The order of the low levels of LiH₄⁵⁺ (twisted bow tie, R = 1.5 bohr)

Two electrons move in the continuum around fixed nuclei: the equilateral triangles Li–H(1)–H(2) and Li–H(3)–H(4), of side R, point in opposite directions from Li, in perpendicular planes, where R = 1.5. In atomic units Ĥ = h₁ + h₂ + 1/r₁₂, with h = −∇²/2 − 3/r_Li − 1/r_H(1) − 1/r_H(2) − 1/r_H(3) − 1/r_H(4). Energies omit the nuclear repulsion, 2·1/1.5 + 4·3/1.5 + 4·1/2.806 ≈ 10.759. The point group is D2d, with Li at (0, 0, 0) and H(1) at (0.53, −0.53, 1.30) and the others placed by symmetry. Levels are numbered 1¹A₁, 2¹A₁, … in each sector. How much of their order can be proved?

Bounds are rounded outwards (lower ones down, upper ones up). Gaps come from the printed numbers.

The states of h below −1.11 are counted by the eigenvalues above 1 of its Birman–Schwinger kernel. Expanding that in 1925 Sturmians, with a bound on the rest, shows that eigenvalue number 31 is at most 0.967, so there are only 30: 7×a₁ + 6×b₂ + 7×e + 2×b₁ + a₂. Gaussian orbitals |i⟩ approximate those, and 3×e + 3×a₁ + 2×b₂ + b₁ more allow for correlation. Bounds on their residuals prove h ≥ Σ eᵢ|i⟩⟨i| − 1.11(1 − P), where P projects on all 42. These are the main ones used below, with their radius about the centre of charge, their mean inverse distance from each kind of centre (which shows where they sit) and their e:

orbital | √⟨r²⟩ | ⟨1/r_Li⟩ | ⟨1/r_H(1)⟩ | e
1a₁ | 0.579 | 3.00 | 0.67 | −7.172
1b₂ | 1.42 | 0.88 | 0.78 | −4.023
2a₁ | 1.63 | 0.99 | 0.73 | −3.621
1e | 1.42 | 0.91 | 0.63 | −3.459
2e | 1.9 | 0.63 | 0.64 | −2.538
3a₁ | 1.9 | 0.66 | 0.55 | −2.455
2b₂ | 2.3 | 0.64 | 0.52 | −2.161
3b₂ | 2.3 | 0.56 | 0.47 | −2.103
1b₁ | 2.2 | 0.56 | 0.46 | −2.095
3e | 2.7 | 0.56 | 0.42 | −1.905
4a₁ | 3.0 | 0.55 | 0.41 | −1.873

Without repulsion a configuration has its bare energy, the sum of its e. A state with an electron outside P is only known to lie above −7.172 − 1.11 = −8.282, a ceiling on every bound from these orbitals. Bazley's projection restores part of the repulsion: by Cauchy–Schwarz, 1/r₁₂ is at least the operator that is (Q r₁₂ Q)⁻¹ on a set Q of configurations and 0 elsewhere, so that replacement lowers every level. Here Q holds all 1764 products, and the true Ĥ in the same space gives upper bounds (40 s). Each gap is relative to the level's distance below the one-electron ion at −7.171.

level | leading configuration (uncertified) | its bare energy | lower | upper | gap
1¹A₁ | (1a₁)² 96% | −7.172 − 7.172 = −14.344 | −12.756 | −12.615 | 2.6%
1³B₂ | 1a₁ 1b₂ 98% | −7.172 − 4.023 = −11.195 | −10.462 | −10.447 | 0.46%
1¹B₂ | 1a₁ 1b₂ 97% | −7.172 − 4.023 = −11.195 | −10.373 | −10.340 | 1.0%
1³A₁ | 1a₁ 2a₁ 99% | −7.172 − 3.621 = −10.793 | −10.131 | −10.118 | 0.44%
2¹A₁ | 1a₁ 2a₁ 93% | −7.172 − 3.621 = −10.793 | −9.990 | −9.929 | 2.2%
1³E | 1a₁ 1e 97% | −7.172 − 3.459 = −10.631 | −9.887 | −9.873 | 0.52%
1¹E | 1a₁ 1e 95% | −7.172 − 3.459 = −10.631 | −9.806 | −9.777 | 1.1%
2³E | 1a₁ 2e 97% | −7.172 − 2.538 = −9.710 | −9.131 | −9.117 | 0.72%
2¹E | 1a₁ 2e 95% | −7.172 − 2.538 = −9.710 | −9.120 | −9.101 | 0.98%
2³A₁ | 1a₁ 3a₁ 97% | −7.172 − 2.455 = −9.627 | −9.062 | −9.049 | 0.69%
3¹A₁ | 1a₁ 3a₁ 94% | −7.172 − 2.455 = −9.627 | −9.046 | −9.025 | 1.1%
2³B₂ | 1a₁ 2b₂ 84% | −7.172 − 2.161 = −9.333 | −8.813 | −8.794 | 1.2%
2¹B₂ | 1a₁ 3b₂ 61% | −7.172 − 2.103 = −9.275 | −8.779 | −8.763 | 1.0%
3³B₂ | 1a₁ 3b₂ 86% | −7.172 − 2.103 = −9.275 | −8.778 | −8.765 | 0.82%
3¹B₂ | 1a₁ 2b₂ 54% | −7.172 − 2.161 = −9.333 | −8.768 | −8.732 | 2.3%
1³B₁ | 1a₁ 1b₁ 96% | −7.172 − 2.095 = −9.267 | −8.759 | −8.747 | 0.76%
1¹B₁ | 1a₁ 1b₁ 96% | −7.172 − 2.095 = −9.267 | −8.757 | −8.743 | 0.89%
3³A₁ | 1a₁ 4a₁ 94% | −7.172 − 1.873 = −9.045 | −8.639 | −8.626 | 0.89%
3³E | 1a₁ 3e 90% | −7.172 − 1.905 = −9.077 | −8.612 | −8.598 | 0.98%
4¹A₁ | 1a₁ 4a₁ 85% | −7.172 − 1.873 = −9.045 | −8.599 | −8.563 | 2.6%
3¹E | 1a₁ 3e 83% | −7.172 − 1.905 = −9.077 | −8.575 | −8.549 | 1.9%

The same calculation puts every other level at −8.393 or above, so exactly 8·1 + 3·2 + 7·3 + 3·6 = 53 states lie lower, counting each level's spin and spatial degeneracy. The proved order is 1¹A₁ < 1³B₂ < 1¹B₂ < 1³A₁ < 2¹A₁ < 1³E < 1¹E < {2³E, 2¹E} < 2³A₁ < 3¹A₁ < 2³B₂ < {2¹B₂, 3³B₂, 3¹B₂, 1³B₁, 1¹B₁} < 3³A₁ < {3³E, 4¹A₁, 3¹E}, with chains of overlapping enclosures in braces. Within braces, 2¹B₂ and 3³B₂ lie below 1³B₁ and 1¹B₁; 3³E lies below 3¹E. Repulsion puts 3³A₁ below 3¹E, although 1a₁ 4a₁ starts 0.032 above 1a₁ 3e.

Separate Temple–Lehmann bounds with correlated Gaussians narrow 1¹A₁ to [−12.6260766, −12.6260631], 1³B₂ to [−10.448780, −10.448625] and 1¹B₂ to [−10.344337, −10.344205].

Where one configuration makes up at least half of both a triplet and a singlet of the same symmetry, the best of these enclosures test Hund's rule. The means are those of the pure configuration in each spin:

configuration | levels | ⟨r₁₂⟩ | ⟨1/r₁₂⟩ | singlet − triplet | lower level
1a₁ 1b₂ | 1³B₂, 1¹B₂ | 1.50, 1.36 | 0.775, 0.925 | [0.104288, 0.104575] | triplet
1a₁ 2a₁ | 1³A₁, 2¹A₁ | 1.64, 1.59 | 0.693, 0.902 | [0.128, 0.202] | triplet
1a₁ 1e | 1³E, 1¹E | 1.48, 1.36 | 0.794, 0.945 | [0.067, 0.110] | triplet
1a₁ 2e | 2³E, 2¹E | 1.87, 1.85 | 0.616, 0.642 | [−0.003, 0.030] | undecided
1a₁ 3a₁ | 2³A₁, 3¹A₁ | 1.91, 1.90 | 0.604, 0.644 | [0.003, 0.037] | triplet
1a₁ 2b₂ | 2³B₂, 3¹B₂ | 2.19, 2.15 | 0.577, 0.653 | [0.026, 0.081] | triplet
1a₁ 3b₂ | 3³B₂, 2¹B₂ | 2.23, 2.22 | 0.534, 0.564 | [−0.014, 0.015] | undecided
1a₁ 1b₁ | 1³B₁, 1¹B₁ | 2.10, 2.10 | 0.548, 0.559 | [−0.010, 0.016] | undecided
1a₁ 4a₁ | 3³A₁, 4¹A₁ | 2.86, 2.85 | 0.434, 0.504 | [0.027, 0.076] | triplet
1a₁ 3e | 3³E, 3¹E | 2.54, 2.52 | 0.506, 0.575 | [0.023, 0.063] | triplet